The best order of 6 unequal line charges in a linear harmonic trap

6 classical particles move on the x axis: 1 of kind A (charge q = 1, trap energy 0.5x²), 2 of kind B (charge q = 2, trap energy x²), 1 of kind C (charge q = 3, trap energy 1.5x²) and 2 of kind D (charge q = 4, trap energy 2x²). A pair at distance r adds −qq′ ln r. Find the order in the ground state, and enclose its energy E₀.

Bounds, including the cost of other orders, are rounded outwards (lower ones down, upper ones up), and the closest rival's energy down and its slack up. Percentages come from the printed bounds.

Clusters first. Write each trap energy as kx²/2. The k total 16, so Lagrange's identity bounds the trap energy below by Σ_pairs kk′r²/32, and each pair can be minimized alone.
pair | number | energy | best r | minimum
AB | 2 | (1/16)r² − 2 ln r | 4 | −1.7726
AC | 1 | (3/32)r² − 3 ln r | 4 | −2.6589
AD | 2 | (1/8)r² − 4 ln r | 4 | −3.5452
BB | 1 | (1/8)r² − 4 ln r | 4 | −3.5452
BC | 2 | (3/16)r² − 6 ln r | 4 | −5.3178
BD | 4 | (1/4)r² − 8 ln r | 4 | −7.0904
CD | 2 | (3/8)r² − 12 ln r | 4 | −10.6355
DD | 1 | (1/2)r² − 16 ln r | 4 | −14.1807
So E₀ ≥ −91.29. The sum of a triple's three such pair energies has the minimum (certified as below) ABB −6.279 (×1), ACB −8.782 (×2), ADB −11.336 (×4), ADC −15.381 (×2), ADD −19.486 (×1), BCB −12.476 (×1), BDB −15.798 (×2), BDC −20.406 (×4), BDD −25.118 (×2), CDD −30.975 (×1). Each pair lies in 4 triples, and dividing the total by 4 gives E₀ ≥ −81.59. The 15 clusters of 4, divided by 6, give −74.83. The 6 clusters of 5, divided by 4, give −69.85.

In a fixed order each pair energy is convex in x′ − x, so it lies above its tangent at trial positions, a constant force qq′/r. The particles then decouple. With G the net force on one from the others, minimizing kx²/2 − Gx gives E ≥ E_trial − Σ (kx − G)²/(2k) for that whole order. Take ABDDCB at −4.5, −3.3, −1.56, 0.51, 2.4, 4.05. For each later particle, a row gives the distance, the pair energy and the force on that particle.
A₁ | 1.2, −0.364643, 1.6667 | 2.94, −4.313638, 1.3605 | 5.01, −6.445744, 0.7984 | 6.9, −5.794564, 0.4348 | 8.55, −4.291863, 0.2339
B₂ | 1.74, −4.431081, 4.5977 | 3.81, −10.701034, 2.0997 | 5.7, −10.442797, 1.0526 | 7.35, −7.978801, 0.5442
D₃ | 2.07, −11.640778, 7.7295 | 3.96, −16.514928, 3.0303 | 5.61, −13.796406, 1.426
D₄ | 1.89, −7.638922, 6.3492 | 3.54, −10.113014, 2.2599
C₅ | 1.65, −3.004652, 3.6364
particle | G | kx | slack
A₁ | −4.4943 | −4.5 | 1.6×10⁻⁵
B₂ | −6.6275 | −6.6 | 0.00019
D₃ | −6.2276 | −6.24 | 1.9×10⁻⁵
D₄ | 2.0185 | 2.04 | 5.8×10⁻⁵
C₅ | 7.2305 | 7.2 | 0.00016
B₆ | 8.1004 | 8.1 | 4.0×10⁻⁸
The rows' pair energies sum to −21.210452 − 33.553713 − 41.952112 − 17.751936 − 3.004652, and the trap adds 51.444900. The minimum for ABDDCB is therefore in [−66.02841, −66.02796].

trial for ABDDCB | lower | upper | gap/(Σ_pairs qq′)
equal spacing 1.7 from −4.65, matched to the equilibrium | −68.7 | −64.7 | 3.9%
equilibrium rounded to 0.1 | −66.063 | −66.011 | 0.050%
equilibrium rounded to 0.01 | −66.02841 | −66.02796 | 0.00044%
equilibrium rounded to 0.001 | −66.02807728 | −66.02807694 | 3.3×10⁻⁷%
Here Σ_pairs qq′ = 103. Measured from the final upper bound, the cluster bounds leave 25%, 15%, 8.5% and 3.7%.

The closest rival, ACDDBB, taken at −4.46, −3, −1.04, 1.02, 2.69, 4.08, has the unbalanced forces −0.008, 0.045, −0.022, −0.003, 0.012, −0.024, so it can't go below its energy less its slack, −65.9833 − 0.0007 = −65.984. Certifying all 90 orders (up to reflection) at their equilibria, in interval arithmetic, took 0.1 s. The table has the lowest 14 and the highest two.
rank | order | spacings | E, at least
1 | ABDDCB | 1.20, 1.74, 2.07, 1.89, 1.65 | −66.02807707
2 | ACDDBB | 1.47, 1.95, 2.06, 1.67, 1.39 | −65.9835
3 | ABCDDB | 1.18, 1.51, 1.85, 2.10, 1.89 | −65.9634
4 | ABDCDB | 1.19, 1.74, 1.84, 1.87, 1.89 | −65.923
5 | BADDCB | 1.10, 1.42, 2.07, 1.89, 1.65 | −65.914
6 | ACBDDB | 1.45, 1.47, 1.60, 2.09, 1.89 | −65.850
7 | BACDDB | 1.08, 1.20, 1.85, 2.10, 1.89 | −65.839
8 | ACDBDB | 1.46, 1.94, 1.59, 1.62, 1.88 | −65.816
9 | ABDDBC | 1.20, 1.74, 2.06, 1.63, 1.56 | −65.815
10 | ADCDBB | 1.71, 1.91, 1.83, 1.66, 1.38 | −65.811
11 | BADCDB | 1.10, 1.42, 1.84, 1.87, 1.89 | −65.807
12 | ADDCBB | 1.71, 2.14, 1.83, 1.44, 1.37 | −65.802
13 | ABBDDC | 1.17, 1.26, 1.61, 2.07, 2.07 | −65.774
14 | BCDADB | 1.65, 1.88, 1.32, 1.35, 1.88 | −65.771
89 | DBBACD | 1.70, 1.13, 0.86, 1.08, 1.96 | −64.52
90 | DBABCD | 1.69, 0.88, 0.86, 1.35, 1.97 | −64.51
The first equilibrium's energy is at most −66.02807706. So −66.02807707 ≤ E₀ ≤ −66.02807706, and the ground state is ABDDCB. Any inequivalent order costs at least 0.044 more, about 0.043% of Σ_pairs qq′.